Free energy of the spin-½ compass–Heisenberg model on the simple cubic lattice at T = 6

The infinite simple cubic lattice has a site at each integer (x,y,z). Sites that differ by (1,0,0) share a bond of type 1, that differ by (0,1,0) share a bond of type 2, and those that differ by (0,0,1) share a bond of type 3. Each site has Pauli matrices X, Y, Z, and H is the sum of 2 XᵢXⱼ − YᵢYⱼ − ZᵢZⱼ over bonds of type 1, −XᵢXⱼ + 2 YᵢYⱼ − ZᵢZⱼ over bonds of type 2 and −XᵢXⱼ − YᵢYⱼ + 2 ZᵢZⱼ over bonds of type 3. Bound f = −T ln tr e^(−H/T) per site.

Bounds are rounded outwards (lower ones down, upper ones up). Gaps and their scale Δ come from the printed numbers, and Δ is rounded up.

Cover the lattice with copies of a tile of N sites. The product of their Gibbs states gives Nf ≤ −T ln tr e^(−H_tile/T) + ⟨cut bonds⟩ (Gibbs–Bogoliubov). For a lower bound, put bonds related by H's symmetries in one class, and divide each coupling in the tile by the share of its class that the tiles keep. H is then the mean of that tiling's symmetric images, and as f is concave in H, Nf is at least the scaled tile's free energy.

The tile 1 = (0,0,0), 2 = (0,0,1), repeated by (1,0,0), (0,1,0) and (0,0,2), has these levels, with Sᶻ = ΣZᵢ/2.
Sᶻ = 0: on ↑↓, ↓↑, [−2, −2; −2, −2] gives −4, 0
Sᶻ = ±1: 2
The trace is e^(2/3) + 1 + 2e^(−1/3) ≈ 4.3808, and the cut bonds average zero, so f ≤ −4.4316. Scaling 1–2 by 6 makes the trace e^(4) + 1 + 2e^(−2) ≈ 55.87, so f ≥ −12.0691.

The tile 1 = (0,0,−1), 2 = (0,0,0), 3 = (0,0,1), repeated by (1,0,0), (0,1,0) and (0,0,3), has these levels.
Sᶻ = ±1/2: on ↑↑↓, ↑↓↑, ↓↑↑, [0, −2, 0; −2, −4, −2; 0, −2, 0] gives −2 − 2√3, 0, −2 + 2√3
Sᶻ = ±3/2: 4
The trace is 2e^(0.91068) + 2 + 2e^(−0.2440) + 2e^(−2/3) ≈ 9.5658, so f ≤ −4.5163. Scaling 1–2, 2–3 by 9/2 makes the trace 2e^(4.098076) + 2 + 2e^(−1.0981) + 2e^(−3) ≈ 123.215, so f ≥ −9.6279.

The tile 1 = (0,−1,−1), 2 = (0,0,−1), 3 = (0,−1,0), 4 = (0,0,0), repeated by (1,0,0), (0,2,0) and (0,0,2), has these levels.
even number of ↓: −2 − 2√19, −6, −2, 2 − 2√3, 2, 2 + 2√3, 6, −2 + 2√19
odd number of ↓: −6, −4, −2, 0 (×2), 2, 4, 6
The trace is e^(1.79) + 2e^(1) + e^(2/3) + 2e^(1/3) + e^(0.24) + … ≈ 22.83, so f ≤ −4.6921. Scaling 1–2, 1–3, 2–4, 3–4 by 3 makes the trace e^(5.359) + 2e^(3) + e^(2) + 2e^(1) + e^(0.73) + … ≈ 270.64, so f ≥ −8.4012.

These are the bounds from the most compact tiles found, with times that leave out that search.
N | bonds kept | f ≥ | f ≤ | time
2 | 1 of 6 | −12.0691 | −4.4316 | <0.01 s
3 | 2 of 9 | −9.6279 | −4.5163 | <0.01 s
4 | 4 of 12 | −8.4012 | −4.6921 | <0.01 s
6 | 7 of 18 | −7.7741 | −4.7737 | <0.01 s
7 | 9 of 21 | −7.4267 | −4.8304 | 0.02 s
8 | 12 of 24 | −7.0867 | −4.9433 | 0.03 s

Now order the sites by z, then y, then x. Give each a shield, a few earlier sites, and let h be its bonds to earlier sites. By strong subadditivity, f is at least the mean over sites of ⟨h⟩ − T[S(site and shield) − S(shield)]. Each term alone is at least −T ln λmax(R), where R is e^(−h/T) traced over the site.
(0,0,0) has the earlier neighbours (−1,0,0), (0,−1,0), (0,0,−1), and R has eigenvalues 2.232 (×4), 2.961 (×4). Its shield then grows by (1,−1,0), (0,1,−1), (1,0,−1).
So −6 ln(2.961) gives f ≥ −6.52. The Markov entropy decomposition instead minimizes that mean over density matrices that agree wherever their images under H's symmetries overlap, with shields grown to k sites. Its gap to the best tiling's f ≤ −4.9433 is given relative to Δ = 1.77, the most that the best lower bound lets f lie below −T ln 2.
k | unknown averages | f ≥ | gap/Δ | time
3 | 8 | −6.4583 | 86% | 0.05 s
4 | 82 | −6.0948 | 65% | 0.4 s
5 | 393 | −6.0080 | 60% | 5 s
6 | 1387 | −5.9280 | 56% | 120 s

These are some uncertified averages in the density matrices that attain those bounds, with a dash where none of them holds the sites.
average | k = 3 | k = 4 | k = 6
⟨XX⟩ on (0,0,0), (1,0,0) | −0.378 | −0.373 | −0.342
⟨YY⟩ on (0,0,0), (1,0,0) | 0.348 | 0.316 | 0.282
⟨XX⟩ on (0,0,0), (1,−1,0) | −0.357 | −0.258 | −0.197
⟨XX⟩ on (−1,0,0), (1,−1,0) | – | 0.489 | 0.307
⟨XX⟩ on (0,−1,0), (0,0,−1) | 0.276 | 0.216 | 0.175
⟨XX⟩ on (0,0,−1), (1,−1,0) | – | −0.410 | −0.266

With translations as the only lattice symmetry, k = 4 gives −6.2417. For comparison, the high-temperature series −T ln 2 − 9T⁻¹ − 6T⁻² + (81/2)T⁻³ is no bound. It is set beside the bounds on f here.
T | k = 4 ≥ | tiles ≤ | series
24 | −17.031 | −16.827 | −17.018
12 | −9.172 | −8.707 | −9.086
6 | −6.095 | −4.943 | −5.638
3 | −5.732 | −3.543 | −4.246
3/2 | −6.081 | −3.251 | 2.294